22 free fermions in a polyomino of 13 squares

· A B C D
· E F G ·
H I J K ·
L M · · ·

A to M are unit squares. Spinless fermions fill the lowest 22 levels λₙ of the continuum −∇² in their union, which has hard walls. Bound each level and the total energy. Which level is sin πx sin πy?

Bounds are rounded outwards (lower ones down, upper ones up). Gaps and percentages come from the printed bounds.

With area 13, the Li–Yau bound on the sum is 2π×22²/13 ≥ 233.9. Cutting the region into rectangles, and freeing each side that isn't entirely wall, lowers every level. A rectangle's levels are π² times the sum of (half-waves/length)² along x and y:

piece | size | hard on | levels/π²
ABCEFG | 3×2 | left, top | (1/6)² + (1/4)² = 13/144; (1/2)² + (1/4)² = 5/16; (1/6)² + (3/4)² = 85/144; (5/6)² + (1/4)² = 109/144; (1/2)² + (3/4)² = 13/16; (5/6)² + (3/4)² = 181/144; (7/6)² + (1/4)² = 205/144; (1/6)² + (5/4)² = 229/144; (1/2)² + (5/4)² = 29/16; (7/6)² + (3/4)² = 277/144; too high: (5/6)² + (5/4)² = 325/144
D | 1×1 | right, bottom, top | (1/2)² + 1 = 5/4; too high: (3/2)² + 1 = 13/4
HILM | 2×2 | left, bottom | (1/4)² + (1/4)² = 1/8; (1/4)² + (3/4)² = 5/8; (3/4)² + (1/4)² = 5/8; (3/4)² + (3/4)² = 9/8; (1/4)² + (5/4)² = 13/8; (5/4)² + (1/4)² = 13/8; (3/4)² + (5/4)² = 17/8; (5/4)² + (3/4)² = 17/8; too high: (1/4)² + (7/4)² = 25/8
JK | 2×1 | right, bottom | (1/4)² + (1/2)² = 5/16; (3/4)² + (1/2)² = 13/16; (5/4)² + (1/2)² = 29/16; too high: (1/4)² + (3/2)² = 37/16

Hard partitions raise every level:

piece | size | levels/π²
ABCEFGIJK | 3×3 | (1/3)² + (1/3)² = 2/9; (1/3)² + (2/3)² = 5/9; (2/3)² + (1/3)² = 5/9; (2/3)² + (2/3)² = 8/9; (1/3)² + 1 = 10/9; 1 + (1/3)² = 10/9; (2/3)² + 1 = 13/9; 1 + (2/3)² = 13/9; (1/3)² + (4/3)² = 17/9; (4/3)² + (1/3)² = 17/9; 1 + 1 = 2; (2/3)² + (4/3)² = 20/9; (4/3)² + (2/3)² = 20/9; 1 + (4/3)² = 25/9; (4/3)² + 1 = 25/9; (1/3)² + (5/3)² = 26/9; (5/3)² + (1/3)² = 26/9; (2/3)² + (5/3)² = 29/9; (5/3)² + (2/3)² = 29/9; too high: (4/3)² + (4/3)² = 32/9
D, H | 1×1 | 1 + 1 = 2; too high: 1 + 2² = 5
LM | 2×1 | (1/2)² + 1 = 5/4; 1 + 1 = 2; too high: (3/2)² + 1 = 13/4

Crouzeix–Raviart levels μₙ on triangles of diameter at most h give 1/λₙ ≤ 1/μₙ + (0.1893h)² (Liu). This proves λ₂₄ ≥ 29.5, which lets the Lehmann–Goerisch method turn 23 piecewise polynomial Ritz functions into lower bounds. Level by level, there are four lower bounds and two upper ones:

n | ≥ cut | ≥ enclosing 5×4 box | ≥ Liu | ≥ Lehmann | ≤ Ritz | ≤ partitioned
1 | 0.89 | 1.01 | 2.08 | 2.09151 | 2.09153 | 2.20
2 | 1.23 | 2.19 | 4.07 | 4.10170 | 4.10172 | 5.49
3 | 3.08 | 2.86 | 5.45 | 5.47180 | 5.47181 | 5.49
4 | 3.08 | 4.04 | 5.71 | 5.73433 | 5.73434 | 8.78
5 | 5.82 | 4.16 | 8.24 | 8.28779 | 8.28781 | 10.97
6 | 6.16 | 5.94 | 10.30 | 10.36334 | 10.36336 | 10.97
7 | 6.16 | 6.02 | 10.69 | 10.76265 | 10.76267 | 12.34
8 | 7.47 | 6.93 | 11.39 | 11.47456 | 11.47459 | 14.26
9 | 8.01 | 7.13 | 12.06 | 12.14152 | 12.14154 | 14.26
10 | 8.01 | 8.78 | 13.97 | 14.05775 | 14.05777 | 18.65
11 | 11.10 | 9.10 | 14.38 | 14.46986 | 14.46988 | 18.65
12 | 12.33 | 10.26 | 16.25 | 16.35747 | 16.35749 | 19.74
13 | 12.40 | 10.48 | 18.09 | 18.27549 | 18.27555 | 19.74
14 | 14.05 | 11.44 | 18.66 | 18.81791 | 18.81793 | 19.74
15 | 15.69 | 11.86 | 19.60 | 19.73920 | 19.73921 | 19.74
16 | 16.03 | 12.33 | 20.64 | 20.86807 | 20.86822 | 21.94
17 | 16.03 | 13.42 | 21.04 | 21.21717 | 21.21721 | 21.94
18 | 17.88 | 14.82 | 22.89 | 23.12287 | 23.12300 | 27.42
19 | 17.88 | 15.42 | 24.07 | 24.36116 | 24.36145 | 27.42
20 | 18.98 | 15.81 | 25.80 | 26.07239 | 26.07299 | 28.52
21 | 20.97 | 16.18 | 26.95 | 27.27299 | 27.27421 | 28.52
22 | 20.97 | 16.67 | 27.42 | 27.74307 | 27.74441 | 31.81

Below, bracketing sums the cut and partitioned columns, and the finer Liu row and the last row sum theirs. The other rows are separate runs. Rows with a polynomial degree use Lehmann–Goerisch and Ritz, on meshes that are plain or graded towards the re-entrant corners. Liu's totals are compared with the last upper bound.

method | size | total ≥ | total ≤ | gap/upper | time
bracketing | 4 and 4 pieces | 244 | 389 | 37% | –
Liu, h = 0.35 | 588 edges | 303.0 | – | 12% | 0.2 s
Liu, h = 0.088 | 9840 edges | 339.7 | – | 0.91% | 2.7 s
degree 2 | 173 functions | no bound, as Ritz value 23 is 29.98 | 356.3 | – | 20 ms
degree 3 | 415 functions | 336.9 | 343.6 | 1.9% | 60 ms
degree 3, graded | 721 functions | 339.2 | 343.3 | 1.2% | 90 ms
degree 5, graded | 2951 functions | 342.8046 | 342.8087 | 0.0012% | 0.4 s

The function sin πx sin πy vanishes on every grid line, so 2π² = 19.739… is an exact level. Only the enclosure of λ₁₅ contains it, so it is that level, and simple. It has 13 nodal domains, where Courant's theorem allows 15.